Delsarte–Yudin bounds for 19 particles on the sphere S¹⁶ with the Coulomb repulsion 1/r

N = 19 classical particles lie on the unit sphere in ℝ¹⁷, and r is the chord between two. The energy E sums 1/r over all 171 pairs, and E₀ is its minimum.

Bounds are rounded outwards (lower ones down, upper ones up). Gaps come from the printed bounds.

With t = x·y = 1 − r²/2, a pair has f(t) = 1/(2 − 2t)^(1/2). The zonal polynomials of S¹⁶ are P₁ = t, P₂ = (17t² − 1)/16, P₃ = (19t³ − 3t)/16, P₄ = (133t⁴ − 38t² + 1)/96, … By the addition theorem, each structure factor S_k = 1 + (2/19) Σ_pairs P_k(t) is a sum of squares. For h = Σ c_k P_k,
E = 180.5 c₀ − 9.5 h(1) + Σ_pairs (f − h) + 9.5 Σ_(k≥1) c_k S_k,
so E₀ ≥ 180.5 c₀ − 9.5 h(1) if h ≤ f and c₁, c₂, … ≥ 0.

Where should h touch f? The uniform moments are ⟨t^j⟩ = 0, 1/17, 0, … If S₁ to S_m vanished, a particle's 18 partners would have Σ t^j = 19⟨t^j⟩ − 1 = −1, 2/17, −1, … up to j = m. Rule m, the Gauss or Radau quadrature for these sums, puts w partners at each root t of a polynomial. As f's derivatives are nonnegative, its Hermite interpolant there is an h ≤ f. Each has c_k ≥ 0, and proves E₀ ≥ 9.5 Σ w f. The last column is the rule's own 1 + Σ w P_(m+1)(t), which no real configuration can make negative. All entries are calculated from the unrounded t and w.
m | polynomial | t (w) | f(t) | lower bound | S_(m+1)
1 | 18t + 1 | −1/18 (18) | 0.6882 | 117.690 | −0.066
2 | (t + 1)(289t + 15) | −1 (0.07), −0.052 (17.93) | 0.5000, 0.6894 | 117.7696 | 1.1
At m = 3, 17t² + 272t + 15 has a root outside (−1, 1). Rule 2 has S₄ = 1.2, S₅ = 0.88, S₆ = 1.0, S₇ = 0.95, S₈ = 1.1, and nothing negative up to k = 14, so by duality those degrees add nothing.

For an explicit h of degree 2, round the nodes to −1, −0.05, −0.05 (doubled where h is tangent). Calculated unrounded and shown to 6 decimals, f's divided differences are
order 0: 0.5, 0.690066, 0.690066
order 1: 0.200069, 0.328603
order 2: 0.135299
h = 0.5 + 0.200069(t + 1) + 0.135299(t + 1)(t + 0.05)
= 0.706834 + 0.342133t + 0.135299t²
= 0.714793 + 0.342133 P₁ + 0.12734 P₂.
Here f − h = (t + 1)(t + 0.05)² f⁽³⁾(ξ)/6 ≥ 0, h(1) = 1.18427 and E₀ ≥ 117.769.

The best of 1000 numerical descents has, numerically, 2 kinds of site (10 + 9). Its pairs lie at t = −1/8 (×36), −1/9 (×45), 0 (×90), where f = 0.6667, 0.6708, 0.7071. Its verified energy gives 117.7696 ≤ E₀ ≤ 117.8266. Random positions average 123.975, so the correlation energy (the amount that the upper bound saves) is 6.148. Relative to the correlation energy, the gap is 2.2% at degree 1 and 0.93% at 2.

Of the remaining gap of 0.0570, Σ (f − h) supplies 99.9% (all shares are uncertified, and from unrounded values). Here the trial's pairs are assigned to the relaxed optimum's nearest shell in t:
r | partners, relaxed | partners, trial | share of gap
1.450 | 17.9 | 18 | 99.9%
2.000 | 0.069 | 0 | 0%
The S_k supply 0.1%. Forbidding P_k at degree 2 adds the last column to the relative gap. A 0 means zero within the solvers' tolerance.
k | c_k | relaxed S_k | trial S_k | share of gap | loss
1 | 0.342 | 0 | 0 | 0% | 525%
2 | 0.127 | 0 | 4.6×10⁻⁵ | 0.1% | 1.3%

No slack term can exceed the gap, so a ground state has every r ≥ 1.06 (by interval bounds on the last f − h; the trial's least is 1.414) and S₁ ≤ 0.0570/(9.5c₁) ≤ 0.018, or |Σx| ≤ 0.59.